CO₃²⁹⁺ as an irregular planar cluster: a two-sided bound from Temple's inequality, with the next level bounded by Sturmians

An electron moves around these fixed nuclei, with positions (x, y, z) in bohr:
  1: charge 6 at (0.13, 0.01, 0)
  2: charge 8 at (0.02, 0.07, 0)
  3: charge 8 at (0.03, −0.08, 0)
  4: charge 8 at (−0.09, 0, 0)
E is the ground-state energy. In atomic units, without the constant repulsion between the nuclei, H = −∇²/2 + V, where V is the sum over the nuclei of −(charge)/(distance from the nucleus). Write Δ for ∇².
A variational calculation with many Gaussians gives E ≈ −194.99 (computed). It guides the search, but the proof does not rely on it. The task is to bound E from both sides, without a basis set. Proved bounds are rounded outwards at each step, and the window comes from the printed bounds.

Let E₁ be the next level among states that are even in z, as the lowest one is. On these states (H − E)(H − E₁) ≥ 0, as no level lies between. For a trial state with mean ⟨H⟩ < E₁ and variance σ² = ⟨H²⟩ − ⟨H⟩², that gives
  ⟨H⟩ − σ²/(E₁ − ⟨H⟩) ≤ E ≤ ⟨H⟩ (Temple's inequality).
E₁ may be replaced by a proved lower bound that is still above ⟨H⟩, but not by a variational estimate, which is too high. So first bound E₁ from below.

Let T = (k² − ∇²)/2. By the Birman–Schwinger principle, H has as many levels below −k²/2 as −kT⁻¹V has eigenvalues above k. For one nucleus of charge Z, that operator's eigenvalues are Z/n, and its eigenfunctions are the Sturmians of shell n, which are hydrogen-like orbitals that all have the exponent k. Keep the shells n ≤ N on each nucleus, and raise its other eigenvalues to Z/(N + 1). In the inner product ⟨f|T|g⟩, that gives
  −kT⁻¹V ≤ C + F,
where the number C is the sum of Z/(N + 1) over the nuclei, and F is the sum of Z(1/n − 1/(N + 1)) times the projection on each shell that is kept. F has finite rank, so its eigenvalues are those of a small matrix of the Sturmians' overlaps. These are polynomials times exponentials, such as (1 + kR) exp(−kR) for two 1s Sturmians a distance R apart. If C plus F's second largest eigenvalue on these states is at most k, then E₁ ≥ −k²/2. Here are the smallest such k, rounded up, as shells are added:
  N | size of the matrix | C | k | F's two largest eigenvalues | −k²/2, rounded down
  1 | 4 | 15.000 | 18.3 | 6.725, 3.283 | −168
  2 | 16 | 10.000 | 15.7 | 11.785, 5.651 | −124
  3 | 40 | 7.500 | 15.3 | 14.365, 7.738 | −118
At k = 15.3, the condition was verified in interval arithmetic, which proves E₁ ≥ −118.

Terms that are alike share a coefficient, and are written as sums:
  Σ is over all the nuclei
  Σ_A is over nucleus 1
  Σ_B is over nucleus 2
  Σ_K is over the pair (1, 2), 0.13 apart
  Σ_L is over the pair (1, 3), 0.13 apart
  Σ_M is over the pair (2, 3), 0.15 apart
  Σ_N is over the pair (2, 4), 0.13 apart
  Σ_O is over the pair (3, 4), 0.14 apart
  Σ_U is over the triple (2, 3, 4)
Inside a sum, a, b and d are the electron's distances from the first, second and third nucleus. So |∇a| = 1 and Δa = 2/a, and c = ∇a·∇b is the cosine of the angle between the directions to the two nuclei. Also r² = x² + y² + z².

Now take ψ = P, with P a combination of Slater-like functions, so that Hψ = VP − ΔP/2. The variance is the mean square of Hψ/ψ − ⟨H⟩, the deviation of the local energy. The tables of regions show where that is large, but do not steer the search. Each round scans a fixed list of functions, with exponents and constants sized from the variational calculation, skipping any that are nearly combinations of those in use. Of the candidates that do not raise ⟨H⟩ too far, it keeps the one that gives the least σ². The others shown are sampled afterwards, favouring a low σ² or ⟨H⟩ but leaving out near-ties with the one kept. These rounds are only computed, and the last state is then treated rigorously.

Using the computed E, draw an exponent at random near 0.9√(−2E), and round it. Start with equal orbitals on all the nuclei, P = Σ(exp(−19a)).
Then ⟨H⟩ ≈ −183 and σ² ≈ 17000. Temple's correction is about 17000/65 ≈ 260.

Round 1. The variance comes from these regions:
  region | probability | share of σ² | mean deviation there
  within 0.05 of nucleus 1 | 6% | 34% | 160
  within 0.05 of nucleus 2 | 7% | 16% | 70
  within 0.05 of nucleus 3 | 7% | 18% | 90
  within 0.05 of nucleus 4 | 6% | 21% | 120
  in between | 73% | 11% | −39
  over 0.2 from every nucleus | 1% | under 0.5% | −28
Some of the candidates have these Laplacians:
  f = exp(−19√(0.03 + r²)), Δf = (361r²/(0.03 + r²) + 19r²/((0.03 + r²)√(0.03 + r²)) − 57/√(0.03 + r²)) exp(−19√(0.03 + r²)).
  f = Σ_L(b² exp(−19a)), Δf = Σ_L((6 − 38b²/a + 361b² − 76bc) exp(−19a)).
  f = exp(−19√(0.01 + r²)), Δf = (361r²/(0.01 + r²) + 19r²/((0.01 + r²)√(0.01 + r²)) − 57/√(0.01 + r²)) exp(−19√(0.01 + r²)).
  f = Σ_K(exp(−19b)/(0.3 + a)), Δf = Σ_K((−38/(b(0.3 + a)) + 361/(0.3 + a) − 2/(a(0.3 + a)²) + 38c/(0.3 + a)² + 2/(0.3 + a)³) exp(−19b)).
  f = Σ_L(exp(−9.5a − 9.5b)/(a + b)), Δf = Σ_L((−19/(a(a + b)) − 19/(b(a + b)) + 180.5(1 + c)/(a + b) − 2/(a(a + b)²) − 2/(b(a + b)²) + 38(1 + c)/(a + b)² + 4(1 + c)/(a + b)³) exp(−9.5a − 9.5b)).
  f = Σ_B(a² exp(−30a)), Δf = Σ_B((6 − 180a + 900a²) exp(−30a)).
With the coefficients that minimize σ² for each of the 90 candidates, the results include:
  function | its coefficient | ⟨H⟩ | σ²
  exp(−19√(0.03 + r²)) | 44 | −193.29 | 631
  Σ_L(b² exp(−19a)) | no gain (meaning under about 1%)
  exp(−19√(0.01 + r²)) | 13 | −193.89 | 817
  Σ_K(exp(−19b)/(0.3 + a)) | 0.12 | −183.29 | 16700
  Σ_L(exp(−9.5a − 9.5b)/(a + b)) | no gain
  Σ_B(a² exp(−30a)) | 640 | −186.67 | 6720
Keep exp(−19√(0.03 + r²)). Rounded, P = Σ(exp(−19a)) + 40 exp(−19√(0.03 + r²)).
Then ⟨H⟩ ≈ −193.4 and σ² ≈ 650. Temple's correction is about 650/75 ≈ 8.7.

Round 2. The variance comes from these regions:
  region | probability | share of σ² | mean deviation there
  within 0.05 of nucleus 1 | 3% | 41% | 32
  within 0.05 of nucleus 2 | 5% | 13% | −36
  within 0.05 of nucleus 3 | 5% | 7% | −27
  within 0.05 of nucleus 4 | 4% | 4% | −14
  in between | 80% | 34% | 3
  over 0.2 from every nucleus | 3% | 1% | 16
Some of the candidates have these Laplacians:
  f = Σ_L((b² − a²) exp(−60b)), Δf = Σ_L((120a²/b − 360b − 3600a² + 240ac + 3600b²) exp(−60b)).
  f = Σ_L((a² − b²) exp(−30a)), Δf = Σ_L((−180a + 60b²/a + 900a² − 900b² + 120bc) exp(−30a)).
  f = Σ_B(a exp(−19a)), Δf = Σ_B((2/a − 76 + 361a) exp(−19a)).
With the coefficients that minimize σ² for each of the 89 candidates, the results include:
  function | its coefficient | ⟨H⟩ | σ²
  Σ_L((b² − a²) exp(−60b)) | no gain
  exp(−19√(0.01 + r²)) | 5.2 | −194.13 | 532
  Σ_L((a² − b²) exp(−30a)) | 19 | −193.69 | 349
  Σ_B(a exp(−19a)) | −3.3 | −193.26 | 610
Keep Σ_L((a² − b²) exp(−30a)). Rounded, P = Σ(exp(−19a)) + 36 exp(−19√(0.03 + r²)) + 20 Σ_L((a² − b²) exp(−30a)).
Then ⟨H⟩ ≈ −193.7 and σ² ≈ 350. Temple's correction is about 350/76 ≈ 4.6.

Round 3. The variance comes from these regions:
  region | probability | share of σ² | mean deviation there
  within 0.05 of nucleus 1 | 3% | 6% | −2
  within 0.05 of nucleus 2 | 5% | 17% | −29
  within 0.05 of nucleus 3 | 5% | 12% | −21
  within 0.05 of nucleus 4 | 4% | 10% | −8
  in between | 80% | 53% | 3
  over 0.2 from every nucleus | 3% | 2% | 16
Some of the candidates have these Laplacians:
  f = Σ_M((a² − b²) exp(−60a)), Δf = Σ_M((−360a + 120b²/a + 3600a² − 3600b² + 240bc) exp(−60a)).
  f = Σ_N((a + b)² exp(−9.5a − 9.5b)), Δf = Σ_N((4(a + b)/a − 19(a + b)²/a + 4(a + b)/b − 19(a + b)²/b + 4(1 + c) − 76(1 + c)(a + b) + 180.5(1 + c)(a + b)²) exp(−9.5a − 9.5b)).
With the coefficients that minimize σ² for each of the 88 candidates, the results include:
  function | its coefficient | ⟨H⟩ | σ²
  Σ_M((a² − b²) exp(−60a)) | no gain
  Σ_L(exp(−9.5a − 9.5b)/(a + b)) | no gain
  Σ_N((a + b)² exp(−9.5a − 9.5b)) | −23 | −194.31 | 254
  exp(−19√(0.01 + r²)) | 5.2 | −194.50 | 215
Keep exp(−19√(0.01 + r²)). Rounded, P = Σ(exp(−19a)) + 20 exp(−19√(0.03 + r²)) + 20 Σ_L((a² − b²) exp(−30a)) + 5 exp(−19√(0.01 + r²)).
Then ⟨H⟩ ≈ −194.5 and σ² ≈ 220. Temple's correction is about 220/77 ≈ 2.9.

Round 4. The variance comes from these regions:
  region | probability | share of σ² | mean deviation there
  within 0.05 of nucleus 1 | 3% | 10% | −2
  within 0.05 of nucleus 2 | 6% | 17% | −22
  within 0.05 of nucleus 3 | 5% | 14% | −16
  within 0.05 of nucleus 4 | 5% | 14% | −5
  in between | 79% | 44% | 3
  over 0.2 from every nucleus | 2% | 1% | 8
Some of the candidates have these Laplacians:
  f = Σ_L(exp(−15.2a − 3.8b)), Δf = Σ_L((−30.4/a − 7.6/b + 14.44(17 + 8c)) exp(−15.2a − 3.8b)).
  f = Σ_K(exp(−9.5a − 9.5b)), Δf = Σ_K((−19/a − 19/b + 180.5(1 + c)) exp(−9.5a − 9.5b)).
  f = Σ_K(exp(−3.8a − 15.2b)), Δf = Σ_K((−7.6/a − 30.4/b + 14.44(17 + 8c)) exp(−3.8a − 15.2b)).
  f = Σ_L(exp(−19a)/(0.3 + b)), Δf = Σ_L((−38/(a(0.3 + b)) + 361/(0.3 + b) − 2/(b(0.3 + b)²) + 38c/(0.3 + b)² + 2/(0.3 + b)³) exp(−19a)).
  f = Σ_B(exp(−60a)), Δf = Σ_B((3600 − 120/a) exp(−60a)).
With the coefficients that minimize σ² for each of the 87 candidates, the results include:
  function | its coefficient | ⟨H⟩ | σ²
  Σ_L(exp(−15.2a − 3.8b)) | no gain
  Σ_K(exp(−9.5a − 9.5b)) | 0.88 | −194.72 | 172
  Σ_K(exp(−3.8a − 15.2b)) | 0.45 | −194.61 | 181
  Σ_L(exp(−19a)/(0.3 + b)) | −0.035 | −194.46 | 213
  Σ_B(exp(−60a)) | no gain
Keep Σ_K(exp(−9.5a − 9.5b)). Rounded, P = Σ(exp(−19a)) + 18 exp(−19√(0.03 + r²)) + 23 Σ_L((a² − b²) exp(−30a)) + 6 exp(−19√(0.01 + r²)) + 0.9 Σ_K(exp(−9.5a − 9.5b)).
Then ⟨H⟩ ≈ −194.7 and σ² ≈ 180. Temple's correction is about 180/77 ≈ 2.3.

Round 5. The variance comes from these regions:
  region | probability | share of σ² | mean deviation there
  within 0.05 of nucleus 1 | 3% | 14% | 11
  within 0.05 of nucleus 2 | 7% | 11% | −14
  within 0.05 of nucleus 3 | 5% | 22% | −24
  within 0.05 of nucleus 4 | 4% | 13% | −11
  in between | 79% | 39% | 3
  over 0.2 from every nucleus | 2% | 1% | 6
Some of the candidates have these Laplacians:
  f = Σ_L(a exp(−19b)), Δf = Σ_L((2/a − 38a/b + 361a − 38c) exp(−19b)).
  f = Σ_M(exp(−3.8a − 15.2b)), Δf = Σ_M((−7.6/a − 30.4/b + 14.44(17 + 8c)) exp(−3.8a − 15.2b)).
  f = Σ_O(b² exp(−19a)), Δf = Σ_O((6 − 38b²/a + 361b² − 76bc) exp(−19a)).
  f = Σ_N(exp(−19a − 9.5b)), Δf = Σ_N((−38/a − 19/b + 451.25 + 361c) exp(−19a − 9.5b)).
  f = Σ_A(exp(−30a)), Δf = Σ_A((900 − 60/a) exp(−30a)).
  f = Σ_B(exp(−30a)), Δf = Σ_B((900 − 60/a) exp(−30a)).
With the coefficients that minimize σ² for each of the 86 candidates, the results include:
  function | its coefficient | ⟨H⟩ | σ²
  Σ_L(a exp(−19b)) | 0.43 | −194.74 | 170
  Σ_M(exp(−3.8a − 15.2b)) | 0.44 | −194.78 | 152
  Σ_O(b² exp(−19a)) | 3.2 | −194.76 | 169
  Σ_N(exp(−19a − 9.5b)) | 0.39 | −194.70 | 163
  Σ_A(exp(−30a)) | −0.27 | −194.72 | 151
  Σ_B(exp(−30a)) | no gain
  Σ_U((a + b + d) exp(−6.4a − 6.4b − 6.4d)) | 19 | −194.60 | 144
Keep Σ_U((a + b + d) exp(−6.4a − 6.4b − 6.4d)). Rounded, P = Σ(exp(−19a)) − 18 exp(−19√(0.03 + r²)) + 23 Σ_L((a² − b²) exp(−30a)) + 10 exp(−19√(0.01 + r²)) + Σ_K(exp(−9.5a − 9.5b)) + 20 Σ_U((a + b + d) exp(−6.4a − 6.4b − 6.4d)).
Then ⟨H⟩ ≈ −194.5 and σ² ≈ 150. Temple's correction is about 150/77 ≈ 1.9.
In one more round, the best candidate cuts σ² by less than 13%, so stop here.

For the last state kept, integration with interval arithmetic on boxes, with separate bounds at the nuclei and far away, gives −194.64 ≤ ⟨H⟩ ≤ −194.42 and σ² ≤ 150. Temple's correction is at most 150/76.4 ≤ 1.97, which proves −196.61 ≤ E ≤ −194.42, a window of 2.2.